The number of promoted electrons in HOGa from energy bounds alone

HOGa is linear, in the order H–O–Ga along z. It has O–H = 0.96 Å and O–Ga = 1.78 Å. Ĥ is the Coulomb Hamiltonian of 8 electrons (32 more are frozen) in 8 orbitals: 9σ² 4π⁴ 10σ² of Hartree–Fock (RHF) in cc-pVDZ, and the 4 virtual combinations closest to the STO-3G space. Its rounded integrals define a finite-basis problem, not the continuum one. Energies are in mEh, with totals counted from E(RHF) = −1998.695 Eh. The Fock levels are 9σ −675 (59% on O), 4π −462 (93% on O), 10σ −343 (92% on Ga), 5π 174 (93% on Ga), 11σ 352 (68% on Ga) and 12σ 673 (49% on H). Percentages are uncertified weights of orbitals on atoms and, below, of vectors in excitations i → a of the RHF determinant (only the largest are listed).

ψ is the lowest of 492 ¹A₁ states (in C₂v), and A is the number of promoted electrons, the total occupation of the orbitals that RHF leaves empty. Operators are projected on these states. Enclose ⟨A⟩ in ψ from the concavity of the lowest energy of Ĥ + λA, using a sharp floor under the second level and these trial states, found anew at each λ in fixed orbitals: configuration interaction truncated by excitation rank. Bounds are rounded outwards. Widths are taken from the printed bounds; other table entries, intermediate steps and diagnostics use unrounded values.

As exceptions, the worked example's bounds on ⟨A⟩, its δ, each λ* and ratios quoted in the text come from the printed numbers. The Ritz bound U is rounded up, and Temple's L down.

The RHF value is 0. A's spectrum lies between A₋ = 0 and A₊ = 8. With ψ as a trial state, the lowest ¹A₁ level of Ĥ + λA obeys E₀(λ) ≤ E₀(0) + λ⟨A⟩. So ⟨A⟩ is enclosed by a Ritz bound U ≥ E₀(0) and Temple's L = E − σ²/(β − E) ≤ E₀(±λ), where E and σ are a trial state's mean energy and spread. β is the second level (at λ = 0, 87% 4π → 5π) rounded down, and is proved by an untimed Cholesky factorization after lifting the lowest state. λ is in mEh.

CISDT (159 functions) has U = −51.66. At λ = 200, L = −37.621 − 38.298²/(474 + 37.621) ≈ −40.49, so ⟨A⟩ ≥ (−40.49 + 51.66)/200 ≈ 0.05. At λ = −100, L = −65.048 − 69.878²/(132 + 65.048) ≈ −89.83, so ⟨A⟩ ≤ (−51.66 + 89.83)/100 ≈ 0.39.
λ | E | σ | β | L | ⟨A⟩
−500 | −641.99 | 267 | −762 | none | –
−200 | −91.42 | 102 | −4 | −210.99 | ≤ 0.80
−100 | −65.05 | 69.9 | 132 | −89.83 | ≤ 0.39
−50 | −57.44 | 60.7 | 193 | −72.18 | ≤ 0.42
−20 | −53.81 | 56.4 | 228 | −65.12 | ≤ 0.68
0 | −51.67 | 53.9 | 252 | −61.26 | –
50 | −47.10 | 48.7 | 309 | −53.77 | ≥ −0.05
100 | −43.38 | 44.6 | 365 | −48.24 | ≥ 0.03
200 | −37.62 | 38.3 | 474 | −40.49 | ≥ 0.05
500 | −27.31 | 27.6 | 793 | −28.25 | ≥ 0.04
1000 | −19.02 | 19.4 | 1310 | −19.31 | ≥ 0.03

Summed over excited states, the uncertified curvature −E₀″(0) is χ = 2×0.132²/360 (73% 4π → 5π) + 2×0.251²/594 (81% 10σ² → 5π²) + 2×0.0860²/633 (31% 4π 10σ → 5π 11σ) + 2×0.139²/945 (46% 10σ² → 11σ²) + … ≈ 0.000545. If the uncertainty δ = U − L(0) = 9.60 and χ stayed constant, ±λ would give a width of 2δ/λ + χλ, which is least, 0.20, at λ* = √(19.20/0.000545) ≈ 190. At the two best λ, though, E − L is 2.9 and 25. Of the actual 0.34, rounding aside, about 72% comes from the errors of L, 22% from curvature and the rest from the error of U. Upper bounds E cannot replace L: doing so at λ = ±20 would claim [0.0974, 0.1069], and miss the true 0.1096.

For each trial space, trying round λ in a range set by λ*, the excitation gap and A's spread, and with the width in units of 0.110, the distance from RHF's 0 to the uncertified true 0.110:
trial | dimension | ms each | δ | λ* | best λ tried | lower | upper | width
RHF | 1 | <0.1 | 260 | 980 | 1000, −100 | A₋ | 5.0 | 45
CISD | 51 | 0.6 | 24 | 300 | 500, −100 | 0.04 | 0.66 | 5.6
CISDT | 159 | 2 | 9.6 | 190 | 200, −100 | 0.05 | 0.39 | 3.1
CISDTQ | 333 | 6 | 0.59 | 47 | ±50 | 0.089 | 0.145 | 0.51
CISDTQ5 | 441 | 11 | 0.056 | 14 | 20, −10 | 0.102 | 0.119 | 0.15
CISDTQ56 | 485 | 14 | 0.0018 | 2.6 | ±2 | 0.1081 | 0.1111 | 0.027

From CISDT to CISDTQ56, δ shrinks 5300-fold and the width 110-fold. Every other configuration has A ≥ 1, so the RHF determinant has a weight of at least 0.8889 in ψ. The largest changes of occupation from RHF are 9σ −0.020, 4π −0.028, 10σ −0.062, 5π +0.079 and 12σ +0.017 (uncertified).

Varying O–Ga, with new orbitals, CISDTQ56 gives:
O–Ga | RHF value | β − U | δ | λ | lower | upper
1.50 Å | 0 | 390 | 0.0018 | ±2 | 0.0941 | 0.0968
1.78 Å | 0 | 305 | 0.0018 | ±2 | 0.1081 | 0.1111
2.10 Å | 0 | 225 | 0.0021 | ±2 | 0.1205 | 0.1240
2.40 Å | 0 | 171 | 0.0023 | ±2 | 0.1275 | 0.1315
2.80 Å | 0 | 120 | 0.0026 | ±2 | 0.1325 | 0.1371

So ⟨A⟩ rises at each step from 1.50 Å to 2.80 Å.